A moment hierarchy for spins 1/2 on a polyhedron of 14 triangles and 9 quadrilaterals

All 18 sites have spin s = 1/2. H = Σ J Sᵢ·Sⱼ over 39 bonds:
J = 1 on the path 1–2–…–18, 1–5, 1–6, 2–4, 3–6, 3–16, 4–11, 4–12, 4–18, 5–11, 6–15, 6–16, 7–11, 7–15, 8–11, 9–15, 10–12, 10–15, 12–14, 12–18, 13–17, 14–16, 16–18
It has 262,144 states and 6 site symmetries. Enclose its ground-state energy E₀.

Bounds are rounded outwards (lower ones down, upper ones up). Gaps and percentages come from the printed bounds.

Luttinger–Tisza. As a matrix, J + diag(μ) ⪰ 0 for μ = 1.96 on {1,2,8,9,13,17}, 2.13 on {3,5,7,10,14,18} and 2.89 on {4,6,11,12,15,16}. Then H + ½Σ μSᵢ² is a sum of squares, and E₀ ≥ −½Σ μ s(s+1) = −½(6×1.96×0.75 + 6×2.13×0.75 + 6×2.89×0.75) ≥ −15.7050. With s² instead, unentangled states have ⟨H⟩ ≥ −5.2350.

Or split H into solvable pieces and their symmetry images, and add up the minima. S(A) sums the spins on the sites A:
  0.5 S(1,5,6)² ≥ 0.5×(1/2)×(3/2) = 0.375; likewise S(2,3,4)², S(7,8,11)², S(9,10,15)², S(12,13,14)² and S(16,17,18)²
  0.5 S(3,6,16)² ≥ 0.5×(1/2)×(3/2) = 0.375; likewise S(4,5,11)², S(4,12,18)², S(6,7,15)², S(10,11,12)² and S(14,15,16)²
  S₁·S₂ ≥ −(1/2)×(1/2 + 1) = −0.75; likewise S₈·S₉ and S₁₃·S₁₇
Subtract the squares' s(s+1) terms, 18×0.75 = 13.5. So E₀ ≥ 6×0.375 + 6×0.375 − 3×0.75 − 13.5 = −11.25. Luttinger–Tisza's optimum would make 0.5 S(1,5,6)² ≈ 0.00, below its minimum.

From above, couple spins of sizes a and b to c (a ⊗ b → c), step by step. In a coupled state Sᵢ acts as gᵢS(A) (projection theorem), with g = 1 at first. Joining A to B adds the energy K times the product S(A)·S(B), where K = Σ J gᵢgⱼ over the bonds between them:
  Align S(1,4) to 1: g = 1/2.
  Align S(2,5) to 1: g = 1/2.
  Align S(7,9) to 1: g = 1/2.
  Align S(8,15) to 1: g = 1/2.
  Align S(12,16) to 1: g = 1/2.
  Align S(14,18) to 1: g = 1/2.
  S₁₀ with S₁₁, 1/2 ⊗ 1/2 → 0: product (0 − 0.75 − 0.75)/2 = −0.75, K = 1, energy −0.75.
  S₃ with S₆, 1/2 ⊗ 1/2 → 0: product (0 − 0.75 − 0.75)/2 = −0.75, K = 1, energy −0.75.
  S₁₃ with S₁₇, 1/2 ⊗ 1/2 → 0: product (0 − 0.75 − 0.75)/2 = −0.75, K = 1, energy −0.75.
  S(7,9) with S(8,15), 1 ⊗ 1 → 0: product (0 − 2 − 2)/2 = −2, K = 4×1×(1/2)×(1/2) = 1, energy −2.
  S(1,4) with S(2,5), 1 ⊗ 1 → 0: product (0 − 2 − 2)/2 = −2, K = 4×1×(1/2)×(1/2) = 1, energy −2.
  S(12,16) with S(14,18), 1 ⊗ 1 → 0: product (0 − 2 − 2)/2 = −2, K = 4×1×(1/2)×(1/2) = 1, energy −2.
So E₀ ≤ −3×0.75 − 3×2 = −8.25, with S = 0.

Matrix-product states of spin 0 keeping 10, 30, 100 and 126 multiplets (2 s) certify E₀ ≤ −9.2868, −9.3082, −9.3087 and −9.3087. From below, minimize ⟨H⟩ over moments that obey ⟨O†O⟩ ≥ 0 for O in a growing span of operators, and two commutator conditions that any ground state meets. Quadratics are Sᵢ·Sⱼ, Sᵢ×Sⱼ and the symmetric traceless tensors SᵢᵃSⱼᵇ. Gaps are relative to the best trial energy, −9.3087:
  the identity and the 18 spins, which is Luttinger–Tisza with the best μ (30 moments, <0.1 s): E₀ ≥ −15.6973, gap 69%
  + quadratics on the 39 bonds (345 moments, 0.3 s): E₀ ≥ −10.3444, gap 11%
  + quadratics on 111 pairs within distance 2 (1413 moments, 3 s): E₀ ≥ −9.8488, gap 5.8%
  + quadratics on all 153 pairs (1614 moments, 5 s): E₀ ≥ −9.7763, gap 5.0%
  + ⟨[H, Sᵢ·Sⱼ×Sₖ]⟩ = 0 (1614 moments, 6 s): E₀ ≥ −9.7108, gap 4.3%
  + ⟨[O†, [H, O]]⟩ ≥ 0 (1614 moments, 31 s): E₀ ≥ −9.6603, gap 3.8%
So −0.53669 ≤ E₀/18 ≤ −0.51715. Entanglement gains at least −5.235 + 9.3087 = 4.0737, and the enclosure's width, 0.3516, is 8.6% of that.

The quadratics gain 5.921 in reaching −9.7763. That bound falls to −9.9674 (3% of the gain lost) without Sᵢ·Sⱼ, falls to −9.9207 (2% of the gain lost) without Sᵢ×Sⱼ and falls to −9.8051 (under 1% of the gain lost) without the tensors.

Uncertified mean ⟨Sᵢ·Sⱼ⟩ in the last relaxation (trial state in brackets), for 51 of the 153 pairs:
  distance 1: −0.589 (−0.611) on 3 pairs like 1–2, −0.202 (−0.180) on 6 pairs like 1–5, −0.160 (−0.182) on 6 pairs like 1–6, −0.290 (−0.268) on 6 pairs like 3–4, −0.383 (−0.547) on 6 pairs like 3–6, −0.206 (−0.045) on 6 pairs like 3–16, −0.075 (−0.024) on 6 pairs like 4–11
  distance 2: 0.112 (0.110) on 6 pairs like 1–3
  distance 3: −0.037 (−0.005) on 3 pairs like 1–8
  distance 4: −0.006 (0.004) on 3 pairs like 1–13
The pieces' gap of 21% arises as the trial state's unrounded correlations give 0.5 S(1,5,6)² ≈ 0.50 against 0.375, 0.5 S(3,6,16)² ≈ 0.51 against 0.375 and S₁·S₂ ≈ −0.61 against −0.75.

With ⟨H⟩ at most the trial energy, quadratics and commutators certify that in any ground state ⟨Sᵢ·Sⱼ⟩, averaged over the 6 pairs like 4–11, is in [−0.231, 0.123], which leaves its sign open. Likewise S(S+1) ≤ 3.2, so the total spin is at most 1.